Testing six moments of three qubits

X, Y, Z are Pauli matrices. Does any state have these means?
  (a) ⟨Z₂⟩ = 0, ⟨Z₃⟩ = −0.5, ⟨X₁X₃⟩ = −0.2, ⟨Y₁Y₃⟩ = −0.5, ⟨Z₁Z₃⟩ = 0.6, ⟨Z₂Z₃⟩ = 0.4
  (b) ⟨Z₂⟩ = 1, ⟨Z₃⟩ = −0.2, ⟨X₁X₃⟩ = 0.4, ⟨Y₁Y₃⟩ = 0.4, ⟨Z₁Z₃⟩ = 0.2, ⟨Z₂Z₃⟩ = 0.2
  (c) ⟨Z₂⟩ = −0.7, ⟨Z₃⟩ = 0.7, ⟨X₁X₃⟩ = 0.1, ⟨Y₁Y₃⟩ = 0.1, ⟨Z₁Z₃⟩ = −0.8, ⟨Z₂Z₃⟩ = −0.8
  (d) ⟨Z₂⟩ = 0.1, ⟨Z₃⟩ = 0, ⟨X₁X₃⟩ = 0.1, ⟨Y₁Y₃⟩ = 0.5, ⟨Z₁Z₃⟩ = −0.4, ⟨Z₂Z₃⟩ = 0.7

(a) For A = x₁·iY₁ + x₂·X₃ + x₃·Z₂X₃ + x₄·X₁Z₃ + x₅·iY₃ with real x, every state has ⟨A†A⟩ = xᵀMx ≥ 0. Here Mᵢⱼ is the real part of ⟨Oᵢ†Oⱼ⟩, for the operators O in A:
  M₁₁ = 1; M₁₂ = 0; M₁₃ = 0; M₁₄ = −⟨Z₁Z₃⟩; M₁₅ = ⟨Y₁Y₃⟩
  M₂₂ = 1; M₂₃ = ⟨Z₂⟩; M₂₄ = 0; M₂₅ = −⟨Z₃⟩
  M₃₃ = 1; M₃₄ = 0; M₃₅ = −⟨Z₂Z₃⟩
  M₄₄ = 1; M₄₅ = ⟨X₁X₃⟩
  M₅₅ = 1
With the given numbers, M = [[1, 0, 0, −0.6, −0.5], [0, 1, 0, 0, 0.5], [0, 0, 1, 0, −0.4], [−0.6, 0, 0, 1, −0.2], [−0.5, 0.5, −0.4, −0.2, 1]]. No principal 2 × 2 minor is negative. Completing squares,
  10xᵀMx = (5/2)(2x₂ + x₅)² + (2/5)(5x₃ − 2x₅)² + (2/5)(−3x₁ + 5x₄ − x₅)² + (1/160)(32x₁ − 31x₅)² − (81/160)x₅².

The squared forms are independent, so a negative coefficient makes xᵀMx negative for some x, and no state has these means. For example, A = 4iY₁ − 2X₃ + 2Z₂X₃ + 3X₁Z₃ + 4iY₃ demands 49 − 24⟨Z₁Z₃⟩ + 32⟨Y₁Y₃⟩ − 8⟨Z₂⟩ + 16⟨Z₃⟩ − 16⟨Z₂Z₃⟩ + 24⟨X₁X₃⟩ ≥ 0, but 49 − 24·0.6 + 32·(−0.5) + 16·(−0.5) − 16·0.4 + 24·(−0.2) = −0.6.

(b) With the given numbers, M = [[1, 0, 0, −0.2, 0.4], [0, 1, 1, 0, 0.2], [0, 1, 1, 0, −0.2], [−0.2, 0, 0, 1, 0.4], [0.4, 0.2, −0.2, 0.4, 1]]. Completing squares,
  5xᵀMx = (1/5)(5x₁ − x₄ + 2x₅)² + (6/5)(2x₄ + x₅)² + (1/3)(x₂ − x₃ + 3x₅)² + (2/21)(7x₂ + 8x₃)² − (10/7)x₃².

No state has these means: A = 2X₃ − 2Z₂X₃ − iY₃ demands 9 − 8⟨Z₂⟩ + 4⟨Z₃⟩ − 4⟨Z₂Z₃⟩ ≥ 0, but 9 − 8 + 4·(−0.2) − 4·0.2 = −0.6.

(c) With the given numbers, M = [[1, 0, 0, 0.8, 0.1], [0, 1, −0.7, 0, −0.7], [0, −0.7, 1, 0, 0.8], [0.8, 0, 0, 1, 0.1], [0.1, −0.7, 0.8, 0.1, 1]]. Completing squares,
  10xᵀMx = (1/10)(10x₁ + 8x₄ + x₅)² + (1/90)(18x₄ + x₅)² + (1/10)(10x₂ − 7x₃ − 7x₅)² + (1/510)(51x₃ + 31x₅)² + (475/153)x₅².

No square has a negative coefficient, which proves nothing by itself. But the means are those of |↑↑↓⟩ + |↓↑↑⟩ + |↓↑↓⟩ + 4|↓↓↑⟩ + |↓↓↓⟩ (with Z = 1 on ↑), of squared norm 20.

(d) With the given numbers, M = [[1, 0, 0, 0.4, 0.5], [0, 1, 0.1, 0, 0], [0, 0.1, 1, 0, −0.7], [0.4, 0, 0, 1, 0.1], [0.5, 0, −0.7, 0.1, 1]]. Completing squares,
  10xᵀMx = (1/10)(10x₂ + x₃)² + (1/990)(99x₃ − 70x₅)² + (1/10)(10x₁ + 4x₄ + 5x₅)² + (1/210)(42x₄ − 5x₅)² + (1685/693)x₅².

The means pass, and are those of |↑↑↓⟩ + |↑↓↑⟩ − 2|↑↓↓⟩ + 3|↓↑↑⟩ + |↓↑↓⟩ − 2|↓↓↓⟩, of squared norm 20.